A ladder of bounds on the lowest ¹Σg⁺, ³Σu⁺ and ¹Σu⁺ levels of He₃H₂⁶⁺ (line, R = 1.5 bohr)

Two electrons move in the continuum around fixed nuclei: He(1), H(1), He(2), H(2) and He(3) lie on a line in that order, with spacing R, where R = 1.5. In atomic units Ĥ = h₁ + h₂ + 1/r₁₂, with h = −∇²/2 − 2/r_He(1) − 1/r_H(1) − 2/r_He(2) − 1/r_H(2) − 2/r_He(3). Energies omit the nuclear repulsion, 4·2/1.5 + 1/3 + 2·4/3 + 2·2/4.5 + 4/6 ≈ 9.889. The point group is D∞h, of whose rotations about the z axis only multiples of 45° are used to sort the states. In each of the sectors ¹Σg⁺ (totally symmetric), ³Σu⁺ (transforming like z) and ¹Σu⁺, the levels are E₀ ≤ E₁ ≤ …, with each multiplet counted once. Enclose E₀.

Bounds are rounded outwards (lower ones and ρ down, upper ones up). Percentage gaps come from the printed numbers.

The simplest bound unites the centres. With the hydrogen-like g_A = −∇²/2 − 8/r_A, h = (1/4)g_He(1) + (1/8)g_H(1) + (1/4)g_He(2) + (1/8)g_H(2) + (1/4)g_He(3), so dropping the repulsion and filling each g's shells gives at least −64 for singlets (1s²) and −40 for triplets (1s 2s). The states of h below −1.69 are counted by the eigenvalues above 1 of its Birman–Schwinger kernel. Expanding that in 1425 Sturmians, with a bound on the rest, shows that eigenvalue number 18 is at most 0.982, so there are only 17: 5×σg + 4×σu + 2×πu + πg + δg. Gaussian orbitals |i⟩ approximate those, and 2×πu + πg + 2×σg + σu more allow for correlation. Bounds on their residuals prove h ≥ Σ eᵢ|i⟩⟨i| − 1.69(1 − P), where P projects on all 26. These are the main ones used below, with their radius about the centre of charge, their mean inverse distance from each kind of centre (which shows where they sit) and their e:

orbital | √⟨r²⟩ | ⟨1/r_He(1)⟩ | ⟨1/r_H(1)⟩ | ⟨1/r_He(2)⟩ | e
1σg | 0.936 | 0.35 | 0.70 | 1.93 | −4.703
1σu | 2.72 | 0.93 | 0.60 | 0.42 | −4.037
2σg | 2.84 | 1.00 | 0.53 | 0.46 | −3.972
2σu | 2.16 | 0.62 | 0.79 | 0.65 | −3.260

¹Σg⁺ has 7·8/2 (σg⊗σg) + 5·6/2 (σu⊗σu) + 4·5/2 (πu⊗πu) + 2·3/2 (πg⊗πg) + 1·2/2 (δg⊗δg) = 57 configurations. ³Σu⁺ has 7·5 (σg⊗σu) + 4·2 (πu⊗πg) = 43 configurations. ¹Σu⁺ has 7·5 (σg⊗σu) + 4·2 (πu⊗πg) = 43 configurations. Without repulsion a configuration has its bare energy, the sum of its e. A state with an electron outside P is only known to lie above −4.703 − 1.69 = −6.393, a ceiling on every bound from these orbitals. Bazley's projection restores part of the repulsion: by Cauchy–Schwarz, 1/r₁₂ is at least the operator that is (Q r₁₂ Q)⁻¹ on a set Q of configurations and 0 elsewhere, so that replacement lowers every level.

Alone in Q, a configuration is lifted by 1/⟨r₁₂⟩, which is less than its true ⟨1/r₁₂⟩, while the others stay at their bare energies. The lowest few are:

sector | configuration | bare | ⟨r₁₂⟩ | bare + 1/⟨r₁₂⟩ | ⟨1/r₁₂⟩
¹Σg⁺ | (1σg)² | −4.703 − 4.703 = −9.406 | 1.168 | −8.55 | 1.19
¹Σg⁺ | 1σg 2σg | −4.703 − 3.972 = −8.675 | 2.814 | −8.32 | 0.464
¹Σg⁺ | (1σu)² | −4.037 − 4.037 = −8.074 | 3.221 | −7.76 | 0.633
¹Σg⁺ | (2σg)² | −3.972 − 3.972 = −7.944 | 3.318 | −7.64 | 0.668
³Σu⁺ | 1σg 1σu | −4.703 − 4.037 = −8.740 | 2.843 | −8.39 | 0.395
³Σu⁺ | 1σu 2σg | −4.037 − 3.972 = −8.009 | 5.199 | −7.82 | 0.211
³Σu⁺ | 1σg 2σu | −4.703 − 3.260 = −7.963 | 2.229 | −7.51 | 0.544
³Σu⁺ | 2σg 2σu | −3.972 − 3.260 = −7.232 | 3.407 | −6.94 | 0.407
¹Σu⁺ | 1σg 1σu | −4.703 − 4.037 = −8.740 | 2.632 | −8.36 | 0.458
¹Σu⁺ | 1σu 2σg | −4.037 − 3.972 = −8.009 | 1.347 | −7.27 | 1.08
¹Σu⁺ | 1σg 2σu | −4.703 − 3.260 = −7.963 | 2.005 | −7.46 | 0.717
¹Σu⁺ | 2σg 2σu | −3.972 − 3.260 = −7.232 | 2.826 | −6.88 | 0.620

With Q made of all configurations of the lowest orbitals (16 s in all), each sector's first two levels are bounded as follows:

orbitals | size of Q in ¹Σg⁺ | E₀ ≥ | E₁ ≥ | size of Q in ³Σu⁺ | E₀ ≥ | E₁ ≥ | size of Q in ¹Σu⁺ | E₀ ≥ | E₁ ≥
1 | 1 | −8.675 | −8.550 | 0 | −8.740 | −8.009 | 0 | −8.740 | −8.009
2 | 2 | −8.675 | −8.549 | 1 | −8.389 | −8.009 | 1 | −8.361 | −8.009
3 | 4 | −8.563 | −8.247 | 2 | −8.385 | −7.963 | 2 | −8.356 | −7.963
4 | 6 | −8.556 | −8.243 | 4 | −8.372 | −7.803 | 4 | −8.340 | −7.397
7 | 10 | −8.541 | −8.207 | 6 | −8.371 | −7.803 | 6 | −8.339 | −7.387
12 | 17 | −8.534 | −8.204 | 10 | −8.370 | −7.802 | 10 | −8.338 | −7.380
17 | 30 | −8.531 | −8.201 | 22 | −8.368 | −7.802 | 22 | −8.336 | −7.351
22 | 41 | −8.514 | −8.186 | 30 | −8.368 | −7.802 | 30 | −8.335 | −7.347
26 | 57 | −8.507 | −8.177 | 43 | −8.367 | −7.802 | 43 | −8.334 | −7.336

For a normalized ψ of K symmetrized correlated Gaussians, λ = ⟨Ĥ⟩ is an upper bound and r = (Ĥ − λ)ψ is the residual. If λ < ρ ≤ E₁, then (Ĥ − E₀)(Ĥ − ρ) ≥ 0, which gives Temple's E₀ ≥ λ − ‖r‖²/(ρ − λ). Even with half its kinetic energy, h is certified to stay above −8.5. So with T the electrons' kinetic energy and any s > 0, Ĥ + c ≥ (T + s)/2 for c = 17 + s/2. Dividing the product by Ĥ + c discounts the residual's short wavelengths, and gives the weighted bound E₀ ≥ λ − μ(ρ + c)/(ρ − λ) for a certified μ ≥ 2⟨r|(T + s)⁻¹|r⟩. Both norms are rounded up far enough to cover the rounding of λ.

¹Σg⁺ has ρ = −8.177, s = 5 and c = 19.5:

K | λ | ‖r‖² | μ | Temple's bound | weighted bound | seconds
4 | −8.291 | 4.96 | 0.0980 | −51.8 | −18.025 | 0.1
8 | −8.403 | 5.58 | 0.0985 | −33.1 | −13.339 | 0.3
16 | −8.449 | 3.59 | 0.0363 | −21.7 | −9.961 | 0.7
32 | −8.466 | 2.02 | 0.00898 | −15.46 | −8.818 | 1.6
64 | −8.4707 | 1.06 | 0.00138 | −12.08 | −8.5240 | 4.4
128 | −8.47122 | 0.438 | 0.000129 | −9.96 | −8.47619 | 15
256 | −8.471275 | 0.160 | 1.18×10⁻⁵ | −9.015 | −8.471730 | 60

In the last row ρ − λ = 0.294275, so the weighted bound subtracts 1.18×10⁻⁵·11.323/0.294275 ≤ 0.000455.

³Σu⁺ has ρ = −7.802, s = 5 and c = 19.5:

K | λ | ‖r‖² | μ | Temple's bound | weighted bound | seconds
4 | −8.196 | 7.80 | 0.190 | −28.0 | −13.838 | 0.1
8 | −8.299 | 6.02 | 0.0854 | −20.5 | −10.310 | 0.3
16 | −8.341 | 3.78 | 0.0295 | −15.36 | −8.982 | 0.7
32 | −8.355 | 1.93 | 0.00664 | −11.85 | −8.496 | 1.5
64 | −8.3576 | 0.887 | 0.000870 | −9.96 | −8.3760 | 4.5
128 | −8.35801 | 0.361 | 7.85×10⁻⁵ | −9.008 | −8.35967 | 15
256 | −8.358047 | 0.140 | 6.96×10⁻⁶ | −8.610 | −8.358194 | 60

In the last row ρ − λ = 0.556047, so the weighted bound subtracts 6.96×10⁻⁶·11.698/0.556047 ≤ 0.000147.

¹Σu⁺ has ρ = −7.336, s = 5 and c = 19.5:

K | λ | ‖r‖² | μ | Temple's bound | weighted bound | seconds
4 | −8.187 | 7.90 | 0.180 | −17.48 | −10.760 | 0.1
8 | −8.277 | 6.16 | 0.0732 | −14.83 | −9.224 | 0.3
16 | −8.311 | 3.78 | 0.0228 | −12.19 | −8.596 | 0.6
32 | −8.3210 | 2.03 | 0.00487 | −10.39 | −8.3812 | 1.4
64 | −8.32300 | 0.801 | 0.000725 | −9.135 | −8.33194 | 4.0
128 | −8.323291 | 0.364 | 7.70×10⁻⁵ | −8.692 | −8.324240 | 15
256 | −8.3233181 | 0.147 | 7.29×10⁻⁶ | −8.473 | −8.3234080 | 58

In the last row ρ − λ = 0.9873181, so the weighted bound subtracts 7.29×10⁻⁶·12.164/0.9873181 ≤ 0.0000899.

Here are the lower bounds together. In brackets is each one's gap to the best upper bound, relative to the ionization energy (the ion's ground energy, from a separate trial function, less this level's upper bound: −4.699 + 8.471 = 3.772 for ¹Σg⁺, −4.699 + 8.358 = 3.659 for ³Σu⁺, −4.699 + 8.323 = 3.624 for ¹Σu⁺).

method | ¹Σg⁺ | ³Σu⁺ | ¹Σu⁺
united centres | −64 (1472%) | −40 (865%) | −64 (1536%)
bare | −9.406 (25%) | −8.740 (10%) | −8.740 (11%)
Bazley, one configuration | −8.675 (5.4%) | −8.389 (0.85%) | −8.361 (1.0%)
Bazley, 26 orbitals | −8.507 (0.95%) | −8.367 (0.24%) | −8.334 (0.29%)
Temple | −9.015 (14%) | −8.610 (6.9%) | −8.473 (4.1%)
weighted | −8.471730 (0.012%) | −8.358194 (0.0040%) | −8.3234080 (0.0025%)
E₀ ∈ | [−8.471730, −8.471275] | [−8.358194, −8.358047] | [−8.3234080, −8.3233181]

³Σu⁺ − ¹Σg⁺ is in [0.113081, 0.113683], and the first row whose bound on ³Σu⁺ proves that order is "Bazley, one configuration". ¹Σu⁺ − ¹Σg⁺ is in [0.1478670, 0.1484119], and the first row whose bound on ¹Σu⁺ proves that order is "Bazley, one configuration". Adding at least 9.888 for the centres puts ¹Σg⁺ above 1.416, at least 5.416 above separated ground-state He⁺ + He⁺ + He²⁺ + H⁺ + H⁺ (−2 − 2 = −4). Adding at least 9.888 for the centres puts ³Σu⁺ above 1.529, at least 5.529 above separated ground-state He⁺ + He⁺ + He²⁺ + H⁺ + H⁺. The lowest triplet is ³Σu⁺, as the same methods give ³Σg⁺ ≥ −8.309, ³Πu ≥ −6.870, ³Πg ≥ −6.621 and at least −6.393 in every other sector. The last trial functions have these means, which are not bounds (Σ runs over the electrons, and equivalent centres are averaged):

state | kinetic energy | r₁₂ | 1/r₁₂ | Σ1/r_He(1) | Σ1/r_H(1) | Σ1/r_He(2)
¹Σg⁺ | 3.171 | 2.31 | 0.601 | 1.040 | 1.367 | 2.674
³Σu⁺ | 3.676 | 3.07 | 0.360 | 1.345 | 1.258 | 2.250
¹Σu⁺ | 3.866 | 2.92 | 0.380 | 1.355 | 1.224 | 2.351